Stability against breakup of a biexciton with hole masses 10 and 2 and electron masses 3 and 1

Four point charges move in continuous three-dimensional space, with H = Σ pᵢ²/2mᵢ + Σᵢ<ⱼ qᵢqⱼ/rᵢⱼ and ħ = 1. Particles 1 to 4 have charges +1, −1, +1, −1 and masses 10, 3, 2, 1. E is the bottom of the spectrum, at zero total momentum. Labels such as 12 name groups of particles. Is there a bound state, and by how much?

All bounds are rounded outwards (lower ones down, upper ones up). Percentages come from the printed numbers and, except the first trial function's, are rounded down.

By the HVZ theorem the continuum starts at the lowest breakup into two fragments. A trial energy proves binding only against lower bounds on those. A fragment with no attraction counts as 0, and a pair with attraction −g/r and ν = 1/mᵢ + 1/mⱼ has −g²/(2ν). Triples are bounded below by a verified local energy (Barta) or by their pairs. Upper bounds come from Gaussians or from their own breakups. Rounded outwards:
12: g = 1, ν = 13/30, energy [−1.153847, −1.153846]
14: g = 1, ν = 1.1, energy [−0.454546, −0.454545]
23: g = 1, ν = 5/6, energy −0.6
34: g = 1, ν = 1.5, energy [−0.333334, −0.333333]
123: [−1.155490, −1.153846], not shown to be below its pair 12
124: [−1.155580, −1.153846], not shown to be below its pair 12
134: [−0.456390, −0.454545], not shown to be below its pair 14
234: [−0.600830, −0.600000], not shown to be below its pair 23

The breakups are:
fragments | their charges | energy
12 + 34 | 0, 0 | [−1.487181, −1.487179]
124 + 3 | −1, +1 | [−1.155580, −1.153846]
123 + 4 | +1, −1 | [−1.155490, −1.153846]
14 + 23 | 0, 0 | [−1.054546, −1.054545]
234 + 1 | −1, +1 | [−0.600830, −0.600000]
134 + 2 | +1, −1 | [−0.456390, −0.454545]
13 + 24 | +2, −2 | 0
The lowest is 12 + 34.

A first trial function is exp(−Σ aᵢⱼrᵢⱼ²), with a₁₂ = 1.5, a₁₄ = 0.0016, a₂₃ = 0.0027, a₃₄ = 0.12 and the rest zero. Its kinetic energy is (3/2)Σaν ≈ (3/2)(1.5 × 13/30 + 0.0016 × 1.1 + 0.0027 × 5/6 + 0.12 × 1.5) ≈ 1.251. Each ⟨1/r⟩ is √(8/(πΩ)), where Ω is the pair's resistance in a network of conductances aᵢⱼ: Ω₁₂ = 0.6662, Ω₁₃ = 234.0, Ω₁₄ = 236.1, Ω₂₃ = 233.8, Ω₂₄ = 235.9, Ω₃₄ = 8.264. The potential energy is −1.955 + 0.1043 − 0.1039 − 0.1044 + 0.1039 − 0.5551 ≈ −2.510. The total, about −1.259, is 15% short of −1.487181.

Sums of such Gaussians, with every aᵢⱼ locally optimized as a random search adds terms, under a growing cap on their widths, give in ball arithmetic the upper bounds U. Margins are relative, and rounded down.
Gaussians | U | margin below −1.487181 | seconds
1 | −1.2588 | −15.4% | 0.07
3 | −1.4384 | −3.29% | 0.2
8 | −1.4816 | −0.376% | 0.7
20 | −1.486372 | −0.0544% | 1.5
60 | −1.487058 | −0.00828% | 3.2
200 | −1.487102 | −0.00532% | 12
With one Gaussian, this search didn't improve on the function above.

The best U stays 7.7×10⁻⁵ above the fragments' upper bound, with ⟨r₂₄⟩ = 78 in the last trial state. So no binding is found, though these bounds don't exclude it. A separate splitting of H into triples gives E ≥ −1.5633, so the binding energy is at most 0.0762.